Ising model on the sawtooth chain: how to share the energy among clusters

The infinite sawtooth chain has sites (0,0) of type A and (1,1) of type B, repeated with period (2,0), with metric R² = x² + y². Each site has a spin σ = ±1, and H = Σ J σᵢσⱼ, counting each pair once, with couplings labelled by symmetry class.

class | R² | example | pairs per site
1 | 2 | (0,0) to (1,1), A–B | 1
2 | 4 | (0,0) to (2,0), A–A | 1/2
2′ | 4 | (−1,1) to (1,1), B–B | 1/2

Bound the ground-state energy per site, E₀, for (J₁, J₂, J₂′) = (5, 3, 2) and (10, 9, 10).

With spatial averages C = ⟨σᵢσⱼ⟩, the energy per site is E = J₁C₁ + (1/2)J₂C₂ + (1/2)J₂′C₂′. If a cluster's energy ε averages to E over its symmetry images, then E₀ ≥ min ε. Equal shares divide each coefficient by the number of such terms in the cluster. Optimized shares, from a linear program, move weight between terms that are congruent under the lattice's symmetries. Consistent marginals also allow differences of congruent products that are not in H, which average to zero too. Every bound is checked exactly on all states. The clusters need not be nested, and a site's letter also stands for its value.

sites | cluster | terms in C₁, C₂, C₂′ | states up to symmetry
5 | a (−2,0), b (0,0), c (2,0), d (−1,1), e (1,1) | 4, 2, 1 | 20
7 | a (−2,0), b (0,0), c (2,0), d (4,0), e (−1,1), f (1,1), g (3,1) | 6, 3, 2 | 72
9 | a (−2,0), b (0,0), c (2,0), d (4,0), e (−3,1), f (−1,1), g (1,1), k (3,1), l (5,1) | 8, 3, 4 | 272
11 | a (−4,0), b (−2,0), c (0,0), d (2,0), e (4,0), f (6,0), g (−3,1), k (−1,1), l (1,1), m (3,1), o (5,1) | 10, 5, 4 | 1056

The 5-site cluster can be checked by hand. The table below lists its states up to symmetry and a flip of all spins, with their sums of the terms in C₁, C₂, C₂′, and their energies.
For (5, 3, 2), equal shares for (C₁, C₂, C₂′) are (5/4, 3/4, 1), which gives ε₁ ≥ −7/2. Adding −(1/2)(ad + ce) + (1/2)(bd + be), which averages to 0, gives ε₁′ ≥ −5/2.
For (10, 9, 10), equal shares are (5/2, 9/4, 5), which gives ε₂ ≥ −10. Adding −(1/4)(ad + ce) + (1/4)(bd + be), which averages to 0, gives ε₂′ ≥ −19/2.

abcde | sums of its terms | 4ε₁ | 2ε₁′ | 4ε₂ | 2ε₂′
+++++ | 4, 2, 1 | 30 | 15 | 78 | 39
++++− | 0, 2, −1 | 2 | 1 | −2 | −1
+++−− | −4, 2, 1 | −10 | −5 | −2 | −1
++−++ | 2, 0, 1 | 14 | 9 | 40 | 21
++−+− | 2, 0, −1 | 6 | 1 | 0 | −1
++−−+ | −2, 0, −1 | −14 | −5 | −40 | −19
++−−− | −2, 0, 1 | −6 | −5 | 0 | −1
+−+++ | 0, −2, 1 | −2 | −5 | 2 | −1
+−++− | 0, −2, −1 | −10 | −5 | −38 | −19
+−+−− | 0, −2, 1 | −2 | 3 | 2 | 3

For (5, 3, 2), take σ = −1 on type A and σ = +1 on type B. Its moments (C₁, C₂, C₂′) are (−1, 1, 1), so E₀ ≤ −5/2. The table gives a lowest state of each cluster under equal shares, and its lower bounds. Gaps, in brackets, are relative to the ordering energy (a uniformly random configuration’s energy minus this one’s), 5/2. Consistent marginals gain nothing over optimized shares on these clusters.

sites | lowest state | equal | optimized
5 | ++−−+ | −7/2 (40%) | −5/2
7 | ++−+−+− | −19/6 (27%) | −5/2
9 | +−+−−++−+ | −13/4 (30%) | −5/2
11 | ++−+−+−+−+− | −29/10 (16%) | −5/2

So E₀ = −5/2. On 5 sites equal shares pick ++−−+, which, averaged over the cluster's symmetries, gives ⟨bd⟩ = 0 but ⟨ad⟩ = −1, although these are congruent.

For (10, 9, 10), take σ = −1 only where x ≡ 0, 1 mod 4 (4-site cell). Its moments are (0, −1, −1), so E₀ ≤ −19/2. Gaps, in brackets, are relative to the ordering energy, 19/2. Consistent marginals gain nothing over optimized shares on these clusters. An entry “same” repeats the bound to its left.

sites | lowest state | equal | optimized
5 | ++−−+ | −10 (5.3%) | −19/2
7 | ++−+−+− | −59/6 (3.5%) | −19/2
9 | +−+−+−+−+ | −19/2 | same
11 | ++−+−+−+−+− | −97/10 (2.1%) | −19/2

So E₀ = −19/2.

The linear programs for the two largest clusters took 0.07 s on 9 sites and 0.4 s on 11 sites.